A two-dimensional donor in a disc with a magnetic field: local-energy bounds

In effective atomic units, H = ½(−i∇ + A)² − 2/r acts in the 2D continuum region r < 1.5, with ψ = 0 at r = 1.5. The vector potential A_φ = 2r describes a uniform field B = 4. States go as e^(imφ). Bound E, the lowest level with m = 0, from both sides. Levels are counted within that sector.

Bounds are rounded outwards (lower ones down, upper ones up). Gaps and shortfalls come from the printed numbers.

Here ½(m/r + A_φ)² = 2r². The term 2r² is at least 0. Removing the wall at r = 1.5 lowers every level, to the Coulomb level n = 1/2, so E ≥ −2²/(2·0.5²) = −8.000.

Put r = 1.5x and write the radial function as f(x). On 0 < x < 1,
  Hf = [−4x f″ − 4f′ − (24 − 81x³)f]/(18x).
The boundary condition is f(1) = 0. If f > 0 inside, E lies between the extremes of the local energy e = Hf/f (Barta). For e to stay finite, f needs f′(0) = −6f(0) (the cusp) and f″(1) = −f′(1).

For f = a₀ + a₁x + a₂x² + a₃x³ that means 6a₀ + a₁ = 0, a₀ + a₁ + a₂ + a₃ = 0 and a₁ + 4a₂ + 9a₃ = 0, so f = 5 − 30x + 39x² − 14x³ = (1 − x)(5 − 25x + 14x²). It has a zero between 0 and 1/2, since f(1/2) = −2, and gives no bound.

Degree 7 allows:
  f = (1 − x)(117 − 585x + 1373x² − 1867x³ + 1510x⁴ − 675x⁵ + 129x⁶) = 117 − 702x + 1958x² − 3240x³ + 3377x⁴ − 2185x⁵ + 804x⁶ − 129x⁷,
  f′ = −702 + 3916x − 9720x² + 13508x³ − 10925x⁴ + 4824x⁵ − 903x⁶,
  f″ = 3916 − 19440x + 40524x² − 43700x³ + 24120x⁴ − 5418x⁵,
  18x·Hf = −14480x + 69648x² − 128891x³ + 80590x⁴ + 95262x⁵ − 256452x⁶ + 276633x⁷ − 176985x⁸ + 65124x⁹ − 10449x¹⁰,
  e = (−14480 + 55168x − 73723x² + 6867x³ + 102129x⁴ − 154323x⁵ + 122310x⁶ − 54675x⁷ + 10449x⁸)/(2106 − 10530x + 24714x² − 33606x³ + 27180x⁴ − 12150x⁵ + 2322x⁶).
Expand both polynomials in x^j(1 − x)^(8 − j):
j | numerator | denominator | ratio
0 | −14480 | 2106 | −6.88
1 | −60672 | 6318 | −9.60
2 | −92987 | 9972 | −9.32
3 | −87823 | 11484 | −7.65
4 | −52101 | 8730 | −5.97
5 | −31597 | 4176 | −7.57
6 | −11972 | 1440 | −8.31
7 | −2175 | 306 | −7.11
8 | −278 | 36 | −7.72
The denominators are positive, so f has no other zero and e is a weighted mean of the ratios. Rows 1 and 4, rounded outwards, prove −9.61 ≤ E ≤ −5.96. Subdivision sharpens that to −8.45 ≤ E ≤ −6.87, with e least near x = 0.32.

Degree 9 does better:
  f = (1 − x)(113 − 565x + 1428x² − 2379x³ + 2823x⁴ − 2379x⁵ + 1350x⁶ − 460x⁷ + 71x⁸) = 113 − 678x + 1993x² − 3807x³ + 5202x⁴ − 5202x⁵ + 3729x⁶ − 1810x⁷ + 531x⁸ − 71x⁹,
  f′ = −678 + 3986x − 11421x² + 20808x³ − 26010x⁴ + 22374x⁵ − 12670x⁶ + 4248x⁷ − 639x⁸,
  f″ = 3986 − 22842x + 62424x² − 104040x³ + 111870x⁴ − 76020x⁵ + 29736x⁶ − 5112x⁷,
  18x·Hf = −15616x + 89220x² − 232407x³ + 340434x⁴ − 250695x⁵ − 43103x⁶ + 328866x⁷ − 411102x⁸ + 303753x⁹ − 146610x¹⁰ + 43011x¹¹ − 5751x¹²,
  e = (−15616 + 73604x − 158803x² + 181631x³ − 69064x⁴ − 112167x⁵ + 216699x⁶ − 194403x⁷ + 109350x⁸ − 37260x⁹ + 5751x¹⁰)/(2034 − 10170x + 25704x² − 42822x³ + 50814x⁴ − 42822x⁵ + 24300x⁶ − 8280x⁷ + 1278x⁸).
Expand both polynomials in x^j(1 − x)^(10 − j):
j | numerator | denominator | ratio
0 | −15616 | 2034 | −7.677
1 | −82556 | 10170 | −8.118
2 | −199087 | 25704 | −7.745
3 | −312969 | 40770 | −7.676
4 | −340755 | 43632 | −7.810
5 | −266396 | 33372 | −7.983
6 | −144477 | 18630 | −7.755
7 | −57624 | 7434 | −7.751
8 | −16504 | 2088 | −7.904
9 | −2923 | 378 | −7.733
10 | −278 | 36 | −7.722
Rows 1 and 3 prove −8.118 ≤ E ≤ −7.676. Subdivision sharpens that to −7.858 ≤ E ≤ −7.677, with e least near x = 0.19.

The next level in the sector is Δ ≈ 10.5 higher. Polynomials fitted to flatten e about a numerical solution's energy, checked exactly, give:
degree | lower | upper | gap/Δ | seconds
5 | −14 | 4 | 1.7 | 0.008
7 | −8.11 | −7.23 | 0.084 | 0.009
9 | −7.838 | −7.796 | 0.0040 | 0.01
11 | −7.8207 | −7.8191 | 1.5e-4 | 0.02
14 | −7.8199051 | −7.8198981 | 6.7e-7 | 0.02

At E ≈ −7.820 the eigenfunction's series begins 1 − 6x + 17.8x² − 35.3x³ + 53.7x⁴ − 67.5x⁵, and f/113 begins 1 − 6x + 17.6x² − 33.7x³ + 46.0x⁴ − 46.0x⁵. The printed f of degree 9 has ⟨r⟩ ≈ 0.2410, against 0.2413 for the eigenfunction (both uncertified). Its bounds are 0.017 Δ apart, while its mean energy is only 2.6e-6 Δ above E (from unrounded values). The comparison bound falls short of the best upper bound by 0.017 Δ (free atom).

Local-energy bounds on the same level with ∂ψ/∂r = −σψ at r = 1.5:
σ | lower | upper
0 | −7.822 | −7.821
0.7 | −7.822 | −7.821
7 | −7.821 | −7.820
∞ (ψ = 0) | −7.820 | −7.819